A spin-1 Coulomb problem with Rashba coupling, in an in-plane Zeeman field

In effective atomic units, H = ½p² + ½(S_xp_y − S_yp_x) − ½S_x − 1/r, with spin-1 matrices S. Enclose E, the second level with even parity under x → −x combined with 2S_x² − 1, in the 2D continuum.

Bounds are rounded outwards (lower ones down, upper ones up), and each ε up to which W ≥ 0 is proved is rounded down. Gaps and percentages come from the printed numbers.

Without the attraction, H₀ has the lowest band ½p² − √((½p_y − 0.5)² + (½p_x)²). At its minimum the spin lies along the field, and the energy is E₀ = −0.5²/2 − 0.5 = −0.625. Below, a label (m, spin) stands for its normalized projection on the mirror sector, so that m = 0 with +1 has the spinor (|+1⟩ + |−1⟩)/√2.

Giving 0.395p² to the attraction puts its second level in this sector, n = 1/2, at −2/0.79. Then the band of H₀ − 0.395p² starts at −0.5²/0.42 − 0.5 = −23/21. Together, E ≥ −3.627.

To prove E ≥ ε, show that H − ε has at most one negative eigenvalue. For a share t of the kinetic energy, write H − ε = [t(p² + λ²)/2 − 1/r] + W. The bracket is diagonal in the Sturmians, which are Coulomb functions with the common exponent λ and ⟨1/r⟩ = 1. Its entries are tλn − 1, with n = radial nodes + |m| + ½, so only the first few are negative. If W ≥ 0, then W ≥ WP(PWP)⁻¹PW for any projector P (Aronszajn), and with P on a few Sturmians that leaves a finite matrix. For one function φ, with w = ⟨s, Wφ⟩ on each Sturmian s, the determinant changes sign, so that one negative eigenvalue is lifted, if ⟨φ, Wφ⟩ + Σw²/(tλn − 1) < 0. Sturmians left out of a table have w = 0.

Take t = 0.72, λ = 1.8 and ε = −2.16. Then the band of H₀ − 0.36p² starts at −0.5²/0.56 − 0.5 = −53/56. That is at least ε + tλ²/2 = −0.9936, so W ≥ 0. For the single Sturmian φ with n, m, spin = 1/2, 0, +1,
  Wφ = [0.252/r + 0.54 + ½(S_xp_y − S_yp_x) − ½S_x]φ.
The table has each operator's element between s and φ at λ = 1. By scaling, w is their sum with the weights 0.54/1.8 = 0.3, 0.5 and −0.5/1.8 ≈ −0.27778, plus 0.252 for s = φ.
s (n, m, spin) | overlap | S_xp_y − S_yp_x | S_x | w | tλn − 1 | w²/(tλn − 1)
1/2, 0, +1 | 1/2 | 0 | 0 | 0.4020 | −0.352 | −0.4591
1/2, 0, 0 | 0 | 0 | 1/2 | −0.1389 | −0.352 | −0.05481
3/2, 0, +1 | −1/2 | 0 | 0 | −0.1500 | 0.944 | 0.02383
3/2, 0, 0 | 0 | 0 | −1/2 | 0.1389 | 0.944 | 0.02044
3/2, 1, 0 | 0 | 1/2 | 0 | 0.2500 | 0.944 | 0.06621
The last column and ⟨φ, Wφ⟩ = 0.4020 add up to −0.0014 < 0. That lifts one of the two negative eigenvalues, so E ≥ −2.16.

A mixture φ = Σ c·s does better, at t = 0.48, λ = 2 and ε = −1.72. Then the band of H₀ − 0.24p² starts at −0.5²/1.04 − 0.5 = −77/104. That covers ε + tλ²/2 = −0.76. With ⟨X⟩ for ⟨s, Xφ⟩ at λ = 2,
  w = ⟨s, Wφ⟩ = 1.04·n·c − 0.28⟨1⟩ + 0.5⟨S_xp_y − S_yp_x⟩ − 0.5⟨S_x⟩.
s (n, m, spin) | c | ⟨1⟩ | ⟨S_xp_y − S_yp_x⟩ | ⟨S_x⟩ | w | tλn − 1 | w²/(tλn − 1)
1/2, 0, +1 | 20 | 5.0000 | −1.0000 | −4.5000 | 10.750 | −0.52 | −222.24
1/2, 0, 0 | −19 | −4.5000 | 2.1213 | 5.0000 | −10.059 | −0.52 | −194.58
3/2, 0, +1 | 0 | −5.0000 | 0 | 4.0000 | −0.60000 | 0.44 | 0.818
3/2, 0, 0 | −1 | 4.0000 | 0 | −5.0000 | −0.18000 | 0.44 | 0.0736
3/2, 1, +1 | 0 | 0 | 0 | −1.06066 | 0.53033 | 0.44 | 0.639
3/2, 1, 0 | −2 | −1.5000 | 10.000 | 1.5910 | 1.5045 | 0.44 | 5.1444
3/2, 1, −1 | 3 | 2.2500 | −13.435 | −1.0607 | −2.1372 | 0.44 | 10.381
5/2, 0, +1 | 0 | 0 | 1.0000 | 0.50000 | 0.25000 | 1.4 | 0.0446
5/2, 0, 0 | 0 | 0.50000 | −2.1213 | 0 | −1.2007 | 1.4 | 1.03
5/2, 1, +1 | 0 | 0 | 0 | 0.61237 | −0.30619 | 1.4 | 0.0670
5/2, 1, 0 | 0 | 0.86603 | 0 | −0.91856 | 0.21679 | 1.4 | 0.0336
5/2, 1, −1 | 0 | −1.2990 | −1.2247 | 0.61237 | −0.55482 | 1.4 | 0.220
5/2, 2, −1 | 0 | 0 | −2.4495 | 0 | −1.2248 | 1.4 | 1.07
Here Σ cw = 396.9 and the last column sums to −397.3. Their total is negative, so E ≥ −1.72.

Now P takes all Sturmians with n ≤ N. The upper bound is Rayleigh–Ritz's in the same shells, with its own λ, and both are checked in interval arithmetic.
N | functions | λ | t | lower | upper | gap/binding | seconds, given λ
1/2 | 2 | 2 | 0.57 | −1.96 | −1.50 | 0.43 | 0.009
3/2 | 7 | 2 | 0.48 | −1.7022 | −1.6874 | 0.014 | 0.009
5/2 | 15 | 2 | 0.47 | −1.69428 | −1.69390 | 3.6e-4 | 0.01
9/2 | 40 | 2 | 0.47 | −1.69409361 | −1.69409331 | 2.8e-7 | 0.01
The binding energy obeys 1.06909331 ≤ E₀ − E ≤ 1.06909361, and relative gaps use its lower end. The earlier lower bounds fall short of the best upper one by 181% (shared kinetic energy), 44% (one-function projection) and 2.4% (mixture).

At N = 5/2 and λ = 2, a small t leaves more Sturmians with tλn < 1, and a large t makes W ≥ 0 fail sooner:
t | 1/(tλ) | W ≥ 0 is proved up to ε = | lower
0.05 | 10.0 | −0.732 | none found
0.1 | 5.00 | −0.839 | none found
0.3 | 1.67 | −1.279 | −1.69473
0.47 | 1.06 | −1.676 | −1.69428
0.73 | 0.685 | −2.423 | −2.424

The best Ritz function's moments (uncertified) are ⟨1/r⟩ ≈ 3.97, ⟨r⟩ ≈ 0.507, ⟨S_xp_y − S_yp_x⟩ ≈ −0.749 and ⟨S_x⟩ ≈ −0.958. The weights of abs(m) = 0, 1 and 2 are 0.9290, 0.0693 and 0.0017.

Other levels, bounded the same way:
sector | level | lower | upper | level − E ≥ | ≤
odd mirror parity | 1 | −2.1329 | −2.1328 | −0.4389 | −0.4387
even mirror parity | 1 | −2.6785 | −2.6784 | −0.9845 | −0.9843

Varying a factor on the coupling:
factor | E₀ | binding at least | at most
0.3 | −0.51125 | 1.0069 | 1.0070
0.7 | −0.56125 | 1.0357 | 1.0358
1 | −0.625 | 1.0690 | 1.0691
1.4 | −0.745 | 1.1242 | 1.1243